Cutting a C₂₁H₁₅ anion with four hexagons into fragments: lower bounds in the Hubbard model

The neutral parent is C₂₁H₁₅, with the SMILES [CH2]c1ccc2c3ccccc3c3ccc(C=C)cc3c2c1. Its 21 carbons, numbered in that order, have one π orbital each, and the 24 bonds are 1–2–…–17, 18–19–20–21, 2–21, 5–20, 6–11, 12–19 and 15–18. The Hamiltonian is H = −t Σ hᵢⱼ + U Σ nᵢ↑nᵢ↓, where hᵢⱼ = Σσ (c†ᵢσ cⱼσ + h.c.) hops along a bond. Here t = 1 and U = 4, so energies are in units of t.

We bound E₀, the lowest energy of this finite lattice model with 22 π electrons, using interacting pieces of at most six atoms.

Bounds are rounded outwards (lower ones down, upper ones up). Gaps and percentages come from the printed numbers.

From above, the best determinant found, which breaks spin symmetry with |n↑ − n↓| up to 0.89, gives −7.871 and a matrix-product state of bond dimension 300 gives E₀ ≤ −10.729, with a hopping energy of −23.2. For a lower bound, put xᵢ = nᵢ − 1 and qᵢ = xᵢ²/2. Since Σxᵢ = 1, the on-site terms equal 4Σqᵢ + 2, and any multiple μ(Σxᵢ − 1) can be subtracted. If H is cut into pieces, E₀ is at least the sum of their lowest eigenvalues, each taken over all electron numbers N and spins S (Anderson's bound).

Start with the bonds. Each term is shared equally among those of the 24 pieces that contain it. Here μ = 1.8, which leaves a constant of 3.8. Like pieces share a row.

piece | how many | N, S | energy ≥
−h₁₂ + 4q₁ + (4/3)q₂ − 1.8x₁ − 0.6x₂ | 1 | 2, 0 | −1.160
−h₂₃ + (4/3)q₂ + 2q₃ − 0.6x₂ − 0.9x₃ | 11 | 2, 0 | −1.343
−h₃₄ + 2(q₃ + q₄) − 0.9(x₃ + x₄) | 5 | 2, 0 | −1.237
−h₅₆ + (4/3)(q₅ + q₆) − 0.6(x₅ + x₆) | 6 | 2, 0 | −1.442
−h₁₆,₁₇ + 2q₁₆ + 4q₁₇ − 0.9x₁₆ − 1.8x₁₇ | 1 | 2, 0 | −1.042

So E₀ ≥ 3.8 − 1.160 − 11×1.343 − 5×1.237 − 6×1.442 − 1.042 = −28.012. The pieces' ground states disagree: ⟨q₁₆⟩ is 0.111 in {16, 17} but 0.156 in {15, 16} (the trial state has 0.099). Moving a little of a term to the piece where it contributes the higher energy raises the sum.

The next table tunes the shares, then adds a free-electron piece that spans the whole graph (its minimum is −Σ|one-electron levels|), and then lets overlapping pieces trade terms Sᵢ·Sⱼ, xᵢxⱼ and longer hops that cancel in the sum. Each entry has its own tuned μ. A piece that lies inside a larger one is dropped. A linking piece is a bond that those rings miss, with its neighbours if that makes at most six.

pieces | how many | atoms in each | equal | tuned | free piece | trades | gap/hopping energy | seconds
bonds | 24 | 2 | −27.81 | −27.55 | −19.92 | −19.92 | 40% | 6.8
stars (an atom and its neighbours) | 19 | 3–4 | −15.63 | −13.88 | −13.88 | −13.80 | 13% | 9.3
connected triples | 35 | 3 | −17.97 | −16.63 | −15.98 | −15.68 | 21% | 18
hexagons with linking pieces | 6 | 4–6 | −14.72 | −14.21 | −13.82 | −13.61 | 12% | 22
connected sets of four | 59 | 4 | −17.59 | −13.54 | −13.54 | −13.11 | 10% | 200
bonds with all their neighbours | 22 | 4–6 | −15.33 | −12.99 | −12.99 | −12.50 | 7.6% | 120

For the bonds with all their neighbours, the three steps remove 51%, 0% and 11% of the equal shares' gap. The connected sets of four end above the hexagons with linking pieces, although the latter have up to six atoms.

Here is a whole certificate on the hexagons with linking pieces, with the shares from the column “free piece” rounded. Here μ = 1.1, which leaves a constant of 3.1. A piece's slack is its mean in the trial state less its bound.

piece | copies | N, S | energy ≥ | slack
−h₁₂ − 0.6h₂₃ − 0.5h₂,₂₁ + 4q₁ + 3q₂ + 0.7q₃ + 0.6q₂₁ − 1.1x₁ − 0.7x₂ − 0.2(x₃ + x₂₁) | 1 | 4, 1 | −1.362 | 0.133
−0.4(h₂₃ + h₅,₂₀) − 0.5h₂,₂₁ − h₃₄ − 0.8h₄₅ − 0.7h₂₀,₂₁ + q₂ + 3.3q₃ + 4q₄ + 2.3q₅ + 2.4q₂₀ + 3.4q₂₁ − 0.4x₂ − 0.9(x₃ + x₂₁) − 1.1x₄ − 0.5(x₅ + x₂₀) | 1 | 6, 0 | −2.307 | 0.394
−0.5(h₅₆ + h₁₁,₁₂) − 0.3(h₅,₂₀ + h₁₂,₁₉) − 0.4(h₆,₁₁ + h₁₉,₂₀) + 1.7(q₅ + q₁₂) + 2(q₆ + q₁₁) + 1.5q₁₉ + 1.6q₂₀ − 0.6(x₅ + x₁₂ + x₂₀) − 0.5(x₆ + x₁₁ + x₁₉) | 1 | 6, 0 | −1.459 | 0.766
−0.8(h₆₇ + h₁₀,₁₁) − 0.3h₆,₁₁ − (h₇₈ + h₈₉ + h₉,₁₀) + 2(q₆ + q₁₁) + 4(q₇ + q₈ + q₉ + q₁₀) − 0.6(x₆ + x₁₁) − 1.1(x₇ + x₈ + x₉ + x₁₀) | 1 | 6, 0 | −3.039 | 0.297
−0.8h₁₂,₁₃ − 0.4h₁₂,₁₉ − h₁₃,₁₄ − 0.6(h₁₄,₁₅ + h₁₅,₁₈) − 0.7h₁₈,₁₉ + 2.3q₁₂ + 4q₁₃ + 3.3q₁₄ + 1.5q₁₅ + 3.4q₁₈ + 2.5q₁₉ − 0.5x₁₂ − 1.1x₁₃ − 0.9x₁₄ − 0.6(x₁₅ + x₁₉) − x₁₈ | 1 | 6, 0 | −2.521 | 0.349
−0.4(h₁₄,₁₅ + h₁₅,₁₈) − (h₁₅,₁₆ + h₁₆,₁₇) + 0.7q₁₄ + 2.5q₁₅ + 4(q₁₆ + q₁₇) + 0.6q₁₈ − 0.2x₁₄ − 0.5x₁₅ − 1.1(x₁₆ + x₁₇) − 0.1x₁₈ | 1 | 5, 1/2 | −1.811 | 0.185
−0.2(h₄₅ + h₆₇ + h₁₀,₁₁ + h₁₂,₁₃) − 0.5(h₅₆ + h₁₁,₁₂) − 0.3(h₅,₂₀ + h₆,₁₁ + h₁₂,₁₉ + h₁₈,₁₉ + h₂₀,₂₁) − 0.6h₁₉,₂₀ | 1 | free | −4.547 | 1.093

So E₀ ≥ 3.1 − 1.362 − 2.307 − 1.459 − 3.039 − 2.521 − 1.811 − 4.547 = −13.946. The slacks add up to 3.217, which is this certificate's gap, and 34% of that lies in the free piece. The best entry in the table of all the cuts gives −12.50 ≤ E₀ ≤ −10.729.